Raising a lower bound with batches of operators: one C=S bond and one lone pair of the molecule ON=CS with its N–C bond stretched to 2.40 Å

The molecule CH₃NOS (SMILES ON=CS), with its N–C bond stretched from 1.26 to 2.40 Å. Bond lengths in Å: C–S 1.73. We keep 6 electrons in 5 localized RHF/cc-pVDZ orbitals, and freeze the other 34. Filled in the mean field: 1 = σ(C–S), 2 = π(C–S), 3 = p(N). Empty: 4 = π*(C–S), 5 = σ*(C–S).

Let a_p and b_p remove an up and a down electron from orbital p, and E_pq = a_p†a_q + b_p†b_q. Then H = Σ h_pq E_pq + ½ Σ (pq|rs) (E_pq E_rs − δ_qr E_ps) is defined by these rounded integrals, with h_pq = h_qp and (pq|rs) = (qp|rs) = (rs|pq). Any others are set to zero. That can drop small repulsion integrals, apart from their mean field, which we add to h. With that and the rounding, this H is only a model of the active space. Energies are in millihartree.
h11 = −2590, h22 = −1976, h33 = −1755, h44 = −1770, h55 = −1699, h15 = −5, h23 = −9, h24 = −40, h34 = −10
(11|11) = 643, (11|22) = 421, (11|33) = 179, (11|44) = 451, (11|55) = 539, (22|22) = 432, (22|33) = 153, (22|44) = 331, (22|55) = 388, (33|33) = 688, (33|44) = 206, (33|55) = 179, (44|44) = 544, (44|55) = 453, (55|55) = 513
(12|12) = 39, (14|14) = 21, (15|15) = 125, (24|24) = 62, (25|25) = 20, (34|34) = 5, (45|45) = 28
(11|15) = 36, (11|23) = 3, (11|24) = 26, (11|34) = 16, (22|15) = −46, (22|24) = −46, (22|34) = 11, (33|15) = 23, (33|23) = −4, (33|24) = 23, (33|34) = −40, (44|15) = 105, (44|23) = 6, (44|24) = 86, (44|34) = 20, (55|15) = 53, (55|23) = 2, (55|24) = 27, (55|34) = 16
(12|14) = 12, (12|25) = −16, (12|45) = 23, (14|25) = 10, (14|45) = 20, (15|23) = 4, (15|24) = 67, (15|34) = 4, (23|24) = 4, (24|34) = 4

E₀ is the lowest energy of this finite-basis H for N↑ = 3 up and N↓ = 3 down electrons. Write u_p = a_p†a_p and d_p = b_p†b_p for the occupations. ⟨H⟩ is linear in the moments, the expectation values of normal-ordered products, which make up the reduced density matrices (RDMs). As H is real, we can take the state to be real, so that a product and its adjoint have the same moment. We also average every state over exchanging up and down, so that ⟨d1⟩ = ⟨u1⟩ and so on. Minimizing ⟨H⟩ over all values of the moments that meet a chosen set of necessary conditions is a semidefinite program, and gives a lower bound (the variational 2-RDM method, or bootstrap).

The N-representability conditions that we impose are:
- Sum rules: ⟨(N↑ − 3)X⟩ = ⟨(N↓ − 3)X⟩ = 0, where X is 1, a_p†a_q or b_p†b_q.
- The square O†O has ⟨O†O⟩ ≥ 0 for every real combination O of the operators in a chosen basis, so that their moment matrix ⟨A†B⟩ is positive semidefinite. It has a block for each way of changing N↑ and N↓, up to exchanging them: a†a (with b†b and 1), a†b, aa, ba, a†a†, a†b†, a and a†. Complete blocks give the P (pair), Q (hole pair) and G (particle–hole) conditions.

For a cubic operator O, the three-body terms cancel in the anticommutator {O†, O} = O†O + OO†, which we take as its square. So ⟨{O†, O}⟩ ≥ 0 is one more condition on the same moments (Erdahl). Cubic operators in the basis get blocks of their own, with entries ⟨{A†, B}⟩. The blocks are a†aa (with b†ba) and b†aa, which if complete give the T2 condition, and aaa and baa, which give T1.

This H is small enough to diagonalize, so we do that first. To make a trial state, we take the main kets of the exact lowest state, and optimize and round their amplitudes. This trial state, which we don't normalize, gives an upper bound. In its kets, pq creates the singlet pair a_p†b_q† + a_q†b_p†, and pp creates a_p†b_p†.
ψ = 1000|11 22 33⟩ − 84|11 33 44⟩ − 72|22 33 55⟩ + 65|11 24 33⟩ − 44|15 24 33⟩ − 17|11 33 55⟩ + 15|12 33 45⟩ + 14|15 33 44⟩ − 14|22 33 44⟩ − 8|15 22 33⟩ + 8|33 44 55⟩ + 5|11 23 44⟩ − 3|11 22 44⟩ + 3|24 33 55⟩ − 2|15 22 34⟩
Its energy is U ≈ −7973.175, and its correlation energy, counted from its first ket, is 28. The orbitals hold 1.98, 1.97, 2.00, 0.03 and 0.02 electrons. By the gap we mean U minus the lower bound, and by a gain or loss a rise or fall of the lower bound. We also use E₀ to judge our progress and decide when to stop.

We start with every linear and quadratic operator in the basis. The bound is then −7973.832.

For a large molecule, one solve for each operator is too slow, so here we add batches of up to 4. A candidate is an operator or small group that would give its block a negative eigenvalue at the minimizer, and its square is that of the lowest eigenvector. In each round we shortlist up to 80 candidates, by cheap estimates that use ψ. Choices are made before rounding, and ties or very near ties are broken arbitrarily. Gains, losses and computed bounds follow from the rounded gaps, so a very small gain or loss shows as zero. Moments, matrix entries, weights and other diagnostics are each rounded from unrounded values, so they can disagree in the last digits, or show as zero when small. Numbers are computed in floating point unless they are called proved. Proved bounds are rounded outwards, and the windows between them come from the printed numbers, as do percentages. By the minimizer we mean the optimal moments, taken near their analytic centre if they aren't unique.

If a square averages to −v at the minimizer, forcing it up to zero should raise the bound by about kv²/2, where k is its stiffness. A new operator often gains more than that, since it allows other squares too. One extra solve gives the stiffness of every square: 1/k = gᵀ(∇²Φ)⁻¹g, where g is the gradient of that average with respect to the independent moments, and Φ = −μ Σ log det is the interior-point solver's barrier, summed over the blocks and scalar inequalities, at the central path's point with μ = gap/200.

Candidates can overlap, if they push the minimizer the same way. With C_ij = g_iᵀ(∇²Φ)⁻¹g_j, the overlap of two is C_ij/√(C_ii C_jj), and a batch's joint estimate is the maximum of w·v − wᵀCw/2 over weights w ≥ 0. We fill batches in several ways: by violation per operator, by estimate per operator, by whatever adds most to the joint estimate per operator, and by estimate within each of the two most promising blocks, if that gives a full batch that is new. We then solve again for each batch and keep the best. The gains of single candidates and pairs are shown only for comparison, and the pairs are mostly those with the lowest and highest overlaps.

The dual solution is a certificate: it writes ⟨H⟩ as the bound plus nonnegative terms, such as weighted squares. A term's slack is its value in ψ, so the slacks add up to the gap and show where the bound, or ψ, falls short. In a tight certificate, an operator's square can therefore have a large weight only if the operator nearly annihilates ψ. A certificate's split into squares isn't unique, so squares that we quote in different places can come from different splits.

Round 1. The gap is 0.657.
Slack in each block or other part of the certificate, leaving out any that rounds to zero: a†a 0.52, a†b 0.06, ba 0.03, a†b† 0.05.
The candidates in any of the batches:
add | lowest eigenvector of the enlarged matrix | eigenvalue −v | eigenvector's square in ψ | k | kv²/2 | gain
b2†a2a1, b4†a2a1, b4†a4a1, b4†a5a2 | 0.7 b4†a5a2 − 0.5 b2†a2a1 + 0.5 b4†a4a1 − 0.07 b4†a2a1 | −0.00060 | 0.000082 | 540000 | 0.10 | 0.112
b4†a5a1, b5†a5a2 | b4†a5a1 − 0.3 b5†a5a2 | −0.00049 | 0.000041 | 220000 | 0.026 | 0.038
b4a4a1, b4a5a2, b2a5a4, b4a5a4 | 0.7 b4a4a1 + 0.5 b2a5a4 + 0.5 b4a5a2 + 0.07 b4a5a4 | −0.00059 | 0.000088 | 520000 | 0.091 | 0.108
b5a4a1, b4a4a2 | b4a4a2 + 0.3 b5a4a1 | −0.00046 | 0.000071 | 220000 | 0.023 | 0.032
Some pairs of them:
one | other | overlap | gain from both
b2†a2a1, b4†a2a1, b4†a4a1, b4†a5a2 | b4a4a1, b4a5a2, b2a5a4, b4a5a4 | 0.94 | 0.112
b4†a5a1, b5†a5a2 | b4a4a1, b4a5a2, b2a5a4, b4a5a4 | 0.58 | 0.129
b4†a5a1, b5†a5a2 | b5a4a1, b4a4a2 | 0.94 | 0.038
The batches:
filled by | candidates | sum of estimates | joint estimate | gain
most violated | b4†a5a1, b5†a5a2; b5a4a1, b4a4a2 | 0.049 | 0.027 | 0.038
highest estimates | b2†a2a1, b4†a2a1, b4†a4a1, b4†a5a2 | 0.10 | 0.10 | 0.112
best joint estimate | b2†a2a1, b4†a2a1, b4†a4a1, b4†a5a2 | 0.10 | 0.10 | 0.112
block baa only | b4a4a1, b4a5a2, b2a5a4, b4a5a4 | 0.091 | 0.091 | 0.108
We keep b2†a2a1, b4†a2a1, b4†a4a1 and b4†a5a2. To see why b4†a4a1 and b4†a2a1 go together, note that b4†a4a1|11 24 33⟩ = b4†a2a1|11 22 33⟩. These kets have amplitudes 65 and 1000 in ψ, so they cancel in b4†a4a1 − 0.065 b4†a2a1. Its square averages to 0.0066 in ψ, against 0.011 for b4†a4a1 alone. The new certificate has b4†a2a1 in the square of b4†a5a2 + 0.81 b4†a4a1 − 0.66 b2†a2a1 − 0.11 b4†a2a1, with weight 130.

Round 2. The gap is 0.545.
Terms with most slack, taking at most one from each block: the square of a1†a5 + b1†b5 + 0.36 a2†a4 + 0.36 b2†b4 + … with weight 363 has 0.29.
The candidates in any of the batches:
add | eigenvector | −v | in ψ | k | kv²/2 | gain
b1†a5a1 | 0.7 b1†a5a1 − 0.5 b4†a5a2 − 0.4 b4†a4a1 + 0.4 b2†a2a1 + … | −0.00031 | 0.000063 | 330000 | 0.016 | 0.018
b1†a4a2 | 0.7 b1†a4a2 − 0.5 b4†a5a2 + 0.4 b2†a2a1 − 0.4 b4†a4a1 + … | −0.00038 | 0.00027 | 350000 | 0.025 | 0.038
b1†a4a2, b2†a5a2 | 0.7 b1†a4a2 − 0.5 b4†a5a2 + 0.4 b2†a2a1 − 0.3 b4†a4a1 + … | −0.00061 | 0.000058 | 400000 | 0.074 | 0.076
b2†a5a4 | 0.7 b4†a5a2 + 0.5 b4†a4a1 − 0.4 b2†a2a1 − 0.008 b2†a5a4 + … | −0.000026 | 0.000057 | 12000000 | 0.004 | 0.006
b5†a5a1 | b5†a5a1 − 0.2 b2†a2a1 + 0.2 b4†a4a1 + 0.03 b4†a5a2 + … | −0.00032 | 0.000002 | 300000 | 0.015 | 0.020
b5†a4a2 | 0.9 b5†a4a2 − 0.3 b4†a4a1 + 0.2 b2†a2a1 − 0.1 b4†a5a2 + … | −0.00017 | 0.000046 | 370000 | 0.005 | 0.015
Some pairs of them:
one | other | overlap | gain from both
b1†a5a1 | b2†a5a4 | 0.01 | 0.026
b1†a5a1 | b5†a5a1 | 0.33 | 0.028
b1†a4a2, b2†a5a2 | b5†a4a2 | 0.15 | 0.099
b5†a5a1 | b5†a4a2 | −0.33 | 0.094
The batches:
filled by | candidates | sum of estimates | joint estimate | gain
most violated | b1†a4a2; b5†a5a1; b1†a5a1; b5†a4a2 | 0.061 | 0.054 | 0.137
highest estimates | b1†a4a2, b2†a5a2; b1†a5a1; b5†a5a1 | 0.105 | 0.089 | 0.094
best joint estimate | b1†a4a2, b2†a5a2; b5†a5a1; b2†a5a4 | 0.093 | 0.094 | 0.103
We keep b1†a5a1, b1†a4a2, b5†a5a1 and b5†a4a2. Since b5†a4a2 takes an electron from the nearly empty π*(C–S), and its adjoint takes an electron from the nearly empty σ*(C–S), both nearly annihilate ψ, and its square averages to only 0.0005 there. The new certificate has b5†a4a2 in the square of b5†a4a2 − 0.73 b5†a5a1 + 0.65 b2†a2a1 + 0.16 b1†a4a2 + …, with weight 262, and its cross terms with b5†a4a2 supply −83 of the coefficient −184 of ⟨d2a1†a5⟩ in ⟨H⟩.

Round 3. The gap is 0.408.
Slack by part: a†a 0.307, a†b 0.030, ba 0.007, a†a† 0.003, a†b† 0.016, b†aa 0.045.
The candidates in any of the batches:
add | eigenvector | −v | in ψ | k | kv²/2 | gain
b2†a4a1 | 0.5 b1†a5a1 + 0.4 b4†a5a2 − 0.4 b1†a4a2 − 0.3 b2†a4a1 + … | −0.00021 | 0.000014 | 640000 | 0.014 | 0.033
b2†a5a2 | 0.7 b4†a5a2 + 0.4 b4†a4a1 − 0.3 b2†a2a1 + 0.2 b2†a5a2 + … | −0.00016 | 0.000041 | 1100000 | 0.014 | 0.024
b2†a5a4 | 0.6 b4†a5a2 + 0.5 b4†a4a1 − 0.5 b2†a2a1 − 0.009 b2†a5a4 + … | −0.000031 | 0.000053 | 15000000 | 0.007 | 0.011
b2†a5a4, b4†a5a4 | 0.5 b1†a5a1 − 0.5 b4†a5a4 + 0.4 b5†a4a2 − 0.3 b1†a4a2 + … | −0.00030 | 0.000021 | 500000 | 0.023 | 0.050
b3†a5a4 | 0.6 b4†a5a2 − 0.6 b5†a5a1 − 0.4 b2†a2a1 − 0.005 b3†a5a4 + … | −0.000024 | 0.000071 | 9300000 | 0.003 | 0.006
b5†a4a3 | 0.8 b5†a4a2 + 0.4 b2†a2a1 − 0.3 b5†a5a1 + 0.05 b5†a4a3 + … | −0.000025 | 0.000027 | 7200000 | 0.002 | 0.008
Some pairs of them:
one | other | overlap | gain from both
b2†a4a1 | b2†a5a2 | 0.85 | 0.041
b2†a4a1 | b2†a5a4 | −0.18 | 0.046
b2†a4a1 | b2†a5a4, b4†a5a4 | 0.73 | 0.060
b3†a5a4 | b5†a4a3 | 0.13 | 0.013
The batches:
filled by | candidates | sum of estimates | joint estimate | gain
most violated | b2†a4a1; b2†a5a2; b2†a5a4, b4†a5a4 | 0.051 | 0.023 | 0.062
highest estimates | b2†a4a1; b2†a5a2; b2†a5a4, b4†a5a4 | 0.051 | 0.023 | 0.062
best joint estimate | b2†a4a1; b2†a5a4; b5†a4a3; b3†a5a4 | 0.026 | 0.030 | 0.053
We keep b2†a4a1, b2†a5a2, b2†a5a4 and b4†a5a4. Note that (b4†a5a4)†|11 24 33⟩ = (b2†a5a4)†|11 22 33⟩. These kets have amplitudes 65 and 1000 in ψ, so they cancel in the adjoint of b4†a5a4 − 0.065 b2†a5a4. Its square averages to 0.0036 in ψ, against 0.0079 for b4†a5a4 alone.

Round 4. The gap is 0.346.
Terms with most slack: the square of a1†a5 + b1†b5 + 0.29 a2†a4 + 0.34 + … with weight 386 has 0.26.
The candidates in any of the batches:
add | eigenvector | −v | in ψ | k | kv²/2 | gain
b5†a2a1, b5†a4a1, b5†a5a2, b5†a5a4 | 0.7 b5†a5a2 + 0.6 b5†a4a1 − 0.3 b5†a5a4 − 0.03 b5†a2a1 | −0.00016 | 0.000082 | 760000 | 0.010 | 0.016
b5a2a1, b5a4a1, b5a5a2, b5a5a4 | 0.7 b5a4a1 + 0.6 b5a5a2 + 0.3 b5a2a1 + 0.03 b5a5a4 | −0.00017 | 0.000070 | 850000 | 0.012 | 0.020
Some pairs of them:
one | other | overlap | gain from both
b5†a2a1, b5†a4a1, b5†a5a2, b5†a5a4 | b5a2a1, b5a4a1, b5a5a2, b5a5a4 | 0.89 | 0.020
The batches:
filled by | candidates | sum of estimates | joint estimate | gain
most violated | b5a2a1, b5a4a1, b5a5a2, b5a5a4 | 0.012 | 0.013 | 0.020
highest estimates | b5a2a1, b5a4a1, b5a5a2, b5a5a4 | 0.012 | 0.013 | 0.020
best joint estimate | b5a2a1, b5a4a1, b5a5a2, b5a5a4 | 0.012 | 0.013 | 0.020
block b†aa only | b5†a2a1, b5†a4a1, b5†a5a2, b5†a5a4 | 0.010 | 0.010 | 0.016
We keep b5a2a1, b5a4a1, b5a5a2 and b5a5a4.

Round 5. The gap is 0.326.
The candidates in any of the batches:
add | eigenvector | −v | in ψ | k | kv²/2 | gain
b1†a3a2 | 0.8 b5†a4a2 + 0.3 b2†a4a1 + 0.3 b1†a4a2 + 0.05 b1†a3a2 + … | −0.000012 | 0.000018 | 9300000 | 0.001 | 0.001
b1†a4a3, b5†a3a2 | 0.7 b5†a4a2 + 0.4 b2†a4a1 + 0.3 b2†a5a2 − 0.2 b4†a5a4 + … | −0.000022 | 0.000014 | 6500000 | 0.002 | 0.004
b3†a2a1 | 0.6 b4†a5a2 − 0.4 b2†a2a1 + 0.4 b2†a5a2 − 0.08 b3†a2a1 + … | −0.000011 | 0.000011 | 11000000 | 0.001 | 0.001
b1a2a1 | 0.8 b5a4a1 + 0.6 b5a5a2 + 0.3 b5a2a1 + 0.008 b1a2a1 + … | −0.000034 | 0.000010 | 13000000 | 0.008 | 0.007
b1a4a1, b1a5a4 | 0.7 b1a5a4 − 0.6 b5a5a2 − 0.3 b5a4a1 − 0.2 b1a4a1 + … | −0.000083 | 0.000014 | 2300000 | 0.008 | 0.017
b2a5a1 | 0.6 b2a5a1 + 0.5 b5a4a1 + 0.4 b5a5a2 + 0.4 b5a2a1 + … | −0.000057 | 0.000018 | 2100000 | 0.003 | 0.009
b2a4a2 | 0.6 b2a4a2 − 0.5 b5a4a1 − 0.5 b5a5a2 − 0.4 b5a2a1 + … | −0.000048 | 0.000028 | 2900000 | 0.003 | 0.006
b1a5a4 | 0.8 b1a5a4 − 0.5 b5a5a2 − 0.3 b5a2a1 − 0.03 b5a5a4 + … | −0.000051 | 0.000031 | 1800000 | 0.002 | 0.005
Some pairs of them:
one | other | overlap | gain from both
b1†a3a2 | b1†a4a3, b5†a3a2 | 0.62 | 0.004
b1†a4a3, b5†a3a2 | b3†a2a1 | 0.49 | 0.005
b1†a4a3, b5†a3a2 | b1a2a1 | −0.06 | 0.012
b1a2a1 | b1a5a4 | −0.27 | 0.018
The batches:
filled by | candidates | sum of estimates | joint estimate | gain
most violated | b2a5a1; b1a5a4; b2a4a2; b1a2a1 | 0.016 | 0.015 | 0.021
highest estimates | b1a2a1; b1a4a1, b1a5a4; b2a5a1 | 0.019 | 0.018 | 0.020
best joint estimate | b1a2a1; b1a5a4; b2a5a1; b1†a3a2 | 0.014 | 0.015 | 0.021
block b†aa only | b1†a4a3, b5†a3a2; b1†a3a2; b3†a2a1 | 0.004 | 0.002 | 0.006
We keep b1†a3a2, b1a2a1, b2a5a1 and b1a5a4. Since b1†a3a2 puts an electron into the nearly full σ(C–S), and its adjoint puts an electron into the nearly full p(N), both nearly annihilate ψ, and its square averages to only 0.0072 there.

With 20 operators added, the bound is −7973.480 and the gap is 0.305. We stop here, because none of the batches that we try next would close even a twentieth of the gap.

To judge what completing one block would gain, we can add up kv²/2 over the negative eigenvectors that it would have at the last minimizer:
block | lowest eigenvalue | Σ kv²/2 | gain
a†aa | −0.00027 | 0.22 | 0.276
b†aa | −0.000035 | 0.002 | 0.013
aaa | 0 | 0 | 0.000
baa | −0.000040 | 0.002 | 0.011
Completing every cubic block would leave a gap of 0.029.

Call an orbital full if it holds over 1.5 electrons in ψ, empty if under 0.5, and otherwise half-full. This is what the bound loses when a whole class of operators is taken out of the basis, leaving aside the constant and any linear operators:
takes electrons from | puts them into | operators | loss
empty, full | full | 4 | 0.062
full, full | full | 2 | 0.002
empty, empty | full | 1 | 0.011
full, full | empty | 1 | 0.015
empty, full | empty | 4 | 0.049
empty, empty | empty | 1 | 0.003
full, full, full | – | 1 | 0.006
empty, full, full | – | 2 | 0.036
empty, empty, full | – | 3 | 0.040
empty, empty, empty | – | 1 | 0.038

The sum-of-squares certificate for the conditions that we chose, rounded to rational numbers and verified in exact arithmetic, proves E₀ ≥ −7973.481. These are some of its main squares:
weight | operator | slack
353 | a1†a5 + 0.79 b1†b5 + 0.38 b2†b4 + 0.37 a2†a4 + … | 0.224
295 | b1a5a4 + 0.34 b5a4a1 − 0.31 b5a5a2 − 0.2 b5a2a1 + … | 0.001
159 | b5a4a1 + 0.75 b5a5a2 + 0.4 b5a2a1 + 0.34 b2a5a1 + … | 0.002
152 | b1†a4a2 − 0.7 b1†a5a1 − 0.4 b4†a5a2 − 0.37 b4†a4a1 + … | 0.002
141 | b5†a5a1 − 0.35 b4†a5a2 + 0.32 b2†a4a1 − 0.3 b4†a5a4 + … | 0.001
56 | b1†a5a1 + 0.72 b5†a4a2 + 0.57 b2†a4a1 − 0.57 b4†a5a4 + … | 0.001

With the trial state, we have proved −7973.481 ≤ E₀ ≤ −7973.175, a window of 0.306, or 1.1% of ψ's correlation energy. Our earlier diagonalization gave E₀ ≈ −7973.183, so the lower bound is off by 0.298 and the upper by 0.008.